A moment bootstrap for the attractive Hubbard model on a chain with four-rings and five sites per cell at n = 1

Spin-½ electrons move on an infinite one-dimensional lattice with sites A, B, C, D and E in each cell. Each cell's bonds, with the far end's cell offset in brackets, are of four types:
  α: A–D, B–D
  β: A–E, B–C(1)
  γ: C–D, D–E(1)
  δ: C–E
Coordination numbers are 2 for A and B, 3 for C and E, and 4 for D.

  H = −Σ_bonds t T_ij + Σ_sites (U/2) q_i²,

with T_ij = Σ_σ (c†_iσ c_jσ + h.c.) and q_i = n_i − 1. Here t = 1 and U = −4. There is n = 1 electron per site, and e is the ground-state energy per site. Which families of operators raise the lower bound on e most?

Bounds on e are rounded outwards (lower ones down, upper ones up). Gaps and percentages come from the rounded bounds.

For any operators O_a, the matrix ⟨O_a† O_b⟩ is positive semidefinite. The expectation values (moments) of a ground state averaged over the symmetries of H, particle–hole included, obey this. So the least energy of all symmetric moments that do, and that have the given density, is a lower bound, which a sum of squares certifies. Sites are named by position, so B1 is site B of cell 1. The equations of motion
  [c↑(A0), H] = −4(n↓(A0) − ½) c↑(A0) − [c↑(D0) + c↑(E0)],
  [c↑(C1), H] = −[c↑(B0) + c↑(D1) + c↑(E1)] − 4(n↓(C1) − ½) c↑(C1),
  [c↑(D0), H] = −[c↑(A0) + c↑(B0) + c↑(C0) + c↑(E1)] − 4(n↓(D0) − ½) c↑(D0)
suggest which O to try.

Positive density matrices on single bonds, kept throughout, give e ≥ −3.9733. At that optimum the amplitudes g = ⟨c†_i↑ c_j↑⟩ around site D have Σg² = 4 × 0.471² ≈ 0.887, above Pauli's limit ⟨n↑⟩(1 − ⟨n↑⟩) = 0.500 × 0.500 ≈ 0.250. Operators are taken from windows: those of radius 0 to 2, counted in bonds, around the sites A0 E0 hold 2, 5 and 10 sites. Taking as O every c_i and c†_i in the largest window gives −3.2392. That optimum has Σg² = 2 × 0.247² + 2 × 0.239² ≈ 0.236. The site is empty, spin up, spin down or doubly occupied with probabilities 0.4674, 0.0326, 0.0326 and 0.4674, for which Cauchy–Schwarz allows 0.0326(√0.4674 + √0.4674)² ≈ 0.061, so no state has these moments. Adding b_iσ = (2n_i,−σ − 1)c_iσ gives −2.8125. With windows of radius 0, 1 and 2 this bound is −3.9733, −2.9653 and −2.8125.

Upper bounds come from trial states. Uncorrelated sites, filled at random so as to minimize just the on-site terms, have energy −2. A BCS state (on-site pair amplitudes up to 0.41) gives e ≤ −2.5921. Matrix-product states of bond dimension 16, 40 and 100 give e ≤ −2.6572, −2.6686 and −2.6711. A gap is the distance from a lower bound to −2.6711, relative to the energy −2 + 2.6711 = 0.6711 gained over the uncorrelated sites.

Each round now tries every remaining family and keeps the best. One-site operators fill the window of radius 2, and the others that of radius 1, which has 5 bonds. Here a pair i, j is a bond; a triple i, j, k is any three connected sites; S is the spin. Adjoints and all spin components are included. The 3-site ρ is the density matrix of the sites A0 C0 E0 and A0 C0 D0. A ground state also has ⟨[H, O]⟩ = 0, which is tried for number-conserving O of low degree whose equation needs no new moments. Each entry is the rise of the rounded lower bound, in percent of the distance 0.1414 from −2.8125 to the upper bound, and 0 stands for anything under 0.05.
family | new moments at first | round 1 | round 2 | round 3 | round 4 | round 5 | round 6
{n_i, n_i², S_i, c†_i c_j} | 108 | 0 | 0 | 0 | 5.9 | 0 | 0
{c_i c_i, c_i c_j} | 35 | 0 | 0 | 0 | 3.6 | 0 | 0
q_i c_j | 71 | 7.4 | 3.2 | 1.8 | 14.2 | kept | kept
S_i c_j | 79 | 6.0 | 11.6 | kept | kept | kept | kept
c†_i c_j c_j | 66 | 4.1 | 1.5 | 1.3 | 4.8 | 6.1 | kept
S_i S_j | 17 | 0 | 0 | 0 | 0 | 0 | 0
q_i q_j | 11 | 0 | 0 | 0 | 0 | 0 | 0
{c†_i b_j, b†_i b_j} | 110 | 0 | 0 | 0 | 0 | 0 | 0
S_i b_j | 79 | 9.1 | kept | kept | kept | kept | kept
c†_i c_j c_k | 309 | 3.7 | 1.3 | 12.4 | kept | kept | kept
q_i q_j c_k | 265 | 0 | 0 | 0 | 9.8 | 1.6 | 0.7
3-site ρ | 72 | 0.4 | 2.7 | 2.9 | 5.4 | 0.1 | 0
⟨[H, O]⟩ = 0 | 0 | 0.1 | 0.2 | 0.8 | 7.9 | 2.3 | 2.8
Once c†_i c_j c_k is in, the gain from q_i c_j grows from 1.8% to 14.2%. Once S_i c_j is in, the gain from c†_i c_j c_k grows from 1.3% to 12.4%. Most of what q_i q_j c_k offered in round 4 is also supplied by q_i c_j. Most of what {n_i, n_i², S_i, c†_i c_j} offered in round 4 is also supplied by q_i c_j.

In the ladder each row adds to those above it. The last columns are some uncertified means at one optimum. Sums and limits use their unrounded values.
added | moments | largest matrix | seconds for this solve alone | lower bound | gap | q_i² on A and B | T_ij on α | T_ij on β | T_ij on γ | T_ij on δ | Σg² | its Cauchy–Schwarz limit
bonds only | 27 | 4 | <0.1 | −3.9733 | 194% | 0.668 | 1.884 | 1.884 | 1.884 | 1.884 | 0.887 | 0.222
c_i | 36 | 10 | <0.1 | −3.2392 | 85% | 0.935 | 0.987 | 0.987 | 0.955 | 0.987 | 0.236 | 0.061
b_i | 59 | 20 | <0.1 | −2.8125 | 21% | 0.849 | 0.810 | 1.019 | 0.802 | 0.639 | 0.162 | 0.182
S_i b_j | 138 | 30 | <0.1 | −2.7996 | 19% | 0.844 | 0.829 | 1.011 | 0.793 | 0.640 | 0.165 | 0.190
S_i c_j | 229 | 40 | <0.1 | −2.7832 | 17% | 0.827 | 0.838 | 1.027 | 0.810 | 0.611 | 0.170 | 0.194
c†_i c_j c_k | 637 | 76 | 0.3 | −2.7657 | 14% | 0.826 | 0.809 | 1.002 | 0.824 | 0.582 | 0.167 | 0.192
q_i c_j | 716 | 86 | 0.8 | −2.7456 | 11% | 0.820 | 0.792 | 1.019 | 0.823 | 0.526 | 0.163 | 0.192
c†_i c_j c_j | 803 | 96 | 0.8 | −2.7370 | 9.8% | 0.813 | 0.783 | 1.051 | 0.813 | 0.517 | 0.159 | 0.191
⟨[H, O]⟩ = 0 | 803 | 96 | 0.6 | −2.7330 | 9.2% | 0.813 | 0.742 | 1.096 | 0.818 | 0.495 | 0.152 | 0.192
all the others at once | 1426 | 114 | 2 | −2.7321 | 9.1% | 0.813 | 0.741 | 1.096 | 0.820 | 0.493 | 0.153 | 0.192
A spin with four neighbours has Σ_j S_i·S_j ≥ −1.5. In the row 'c_i', site D holds a spin with probability 0.065, which allows −0.098, yet the sum is −0.192. The later rows respect this to 0.01 at that site.

From the bound −2.7330 after round 6, leaving out c_i costs 0.0891; b_i costs 0.0461; c†_i c_j c_k costs 0.0198; q_i c_j costs 0.0167; S_i c_j costs 0.0119; c†_i c_j c_j costs 0.0093; ⟨[H, O]⟩ = 0 costs 0.0040; S_i b_j costs 0.0014.

The gap 0.0610 of the best bound splits among the terms of H by the difference of their uncertified means:
term | coefficient per site | mean in the bound | in the best trial state | part of the gap
q_i² on A and B | −0.8 | 0.8126 | 0.8117 | 0.0007
q_i² on C and E | −0.8 | 0.7805 | 0.7861 | −0.0045
q_i² on D | −0.4 | 0.74041 | 0.74037 | 0.00002
T_ij on α bonds | −0.4 | 0.7414 | 0.7294 | 0.0048
T_ij on β bonds | −0.4 | 1.0955 | 1.0516 | 0.0176
T_ij on γ bonds | −0.4 | 0.8199 | 0.7119 | 0.0432
T_ij on δ bonds | −0.2 | 0.4934 | 0.4981 | −0.0009
These approximate parts add up to 0.0609.

Result: −2.7321 ≤ e ≤ −2.6711, a gap of 9.1%. The best mean-field energy found, −2.5921, is too high by 0.0790 to 0.1400.